Two strictly correlated electrons in a triple dot

In the continuous plane, the density ρ is a sum of normalized Gaussians ∝ exp(−a|r − R|²) with centres R on the z axis: weight 0.5 with a = 1 at z = 0, weight 1 with a = 2 at z = 2.5 and weight 0.5 with a = 2 at z = 4.5. At distance d the two electrons repel with 1/d. V is the least mean repulsion of any plan, a joint distribution of their positions with density ρ.

Bounds on V are rounded outwards (lower ones down, upper ones up). Percentages come from the printed numbers.

Let s be the distance from the z axis. Each electron has ⟨z⟩ = 2.375, a variance of 2.86 in z, and ⟨s²⟩ = 0.313. The mean d² is at most 4(2.86 + 0.313), which would need a fixed centre of mass. As 1/d is falling and convex in d², V ≥ 0.280, which misses by 20% of V (in percentages, the best upper bound below stands for V). Independent electrons would repel by 0.906 (uncertified).

Putting them on opposite sides of the axis keeps ρ and maximizes d² = (z − z′)² + (s + s′)², which leaves a transport problem in the half-plane of (z, s). On a mesh, a plan that pairs cells gives an upper bound. A bilinear Kantorovich potential with u(r) + u(r′) ≤ 1/d everywhere gives V ≥ ∫ρu. Both allow for the curvature of 1/d, at most 2/d³, inside the cells, and for the density beyond the mesh.
cells | V ≥ | V ≤ | gap/V | time
18×6 | 0.322 | 0.357 | 10% | 0.2 s
30×10 | 0.3454 | 0.3527 | 2.1% | 0.5 s
48×16 | 0.34943 | 0.35160 | 0.62% | 3 s
72×24 | 0.35036 | 0.35125 | 0.25% | 24 s
108×36 | 0.35070 | 0.35108 | 0.11% | 230 s

Moving the dots, with their shapes fixed (72×24 cells):
centres | V ≥ | V ≤
0, 0.625, 1.125 | 0.6576 | 0.6602
0, 1.25, 2.25 | 0.5288 | 0.5306
0, 3.75, 6.75 | 0.2571 | 0.2577

The rest is uncertified, from the finest mesh. For an electron at a given z, the table has the density per unit length, the mean number to its left, its partner's mean position and distance, u on and off the axis, and half the Hartree potential on the axis, which an independent partner would give. Only the potentials' slopes are comparable.
z | per length | number to the left | partner's z | distance | u, s = 0 | u, s = 0.4 | ½v_H
−1 | 0.10 | 0.04 | 2.6 | 3.7 | −0.059 | −0.061 | 0.48
−0.5 | 0.22 | 0.12 | 2.7 | 3.4 | −0.016 | −0.019 | 0.61
0 | 0.28 | 0.25 | 2.9 | 3.1 | 0.033 | 0.029 | 0.70
0.5 | 0.22 | 0.38 | 3.2 | 3.0 | 0.088 | 0.083 | 0.72
1 | 0.11 | 0.46 | 3.6 | 2.9 | 0.144 | 0.139 | 0.72
1.5 | 0.14 | 0.51 | 3.9 | 2.6 | 0.209 | 0.201 | 0.86
2 | 0.49 | 0.66 | 4.3 | 2.5 | 0.282 | 0.273 | 1.23
2.5 | 0.80 | 1.00 | 0.6 | 3.5 | 0.343 | 0.335 | 1.49
3 | 0.49 | 1.34 | 0.4 | 2.9 | 0.299 | 0.293 | 1.26
3.5 | 0.16 | 1.49 | 0.9 | 2.8 | 0.245 | 0.238 | 0.95
4 | 0.25 | 1.58 | 1.6 | 2.7 | 0.189 | 0.179 | 0.92
4.5 | 0.40 | 1.75 | 2.1 | 2.6 | 0.117 | 0.108 | 0.94
5 | 0.24 | 1.92 | 2.3 | 2.8 | 0.046 | 0.039 | 0.75

The plan has a correlation coefficient of −0.30 along the axis and −0.83 across it. Its mean d² is 8.583, against the limit of 12.7, and d has mean 2.902 and spread 0.40. With 1.49 electrons below z = 3.5, both lie on one side of it with probability 0.49; the least possible is 0.49, and independence gives 0.62.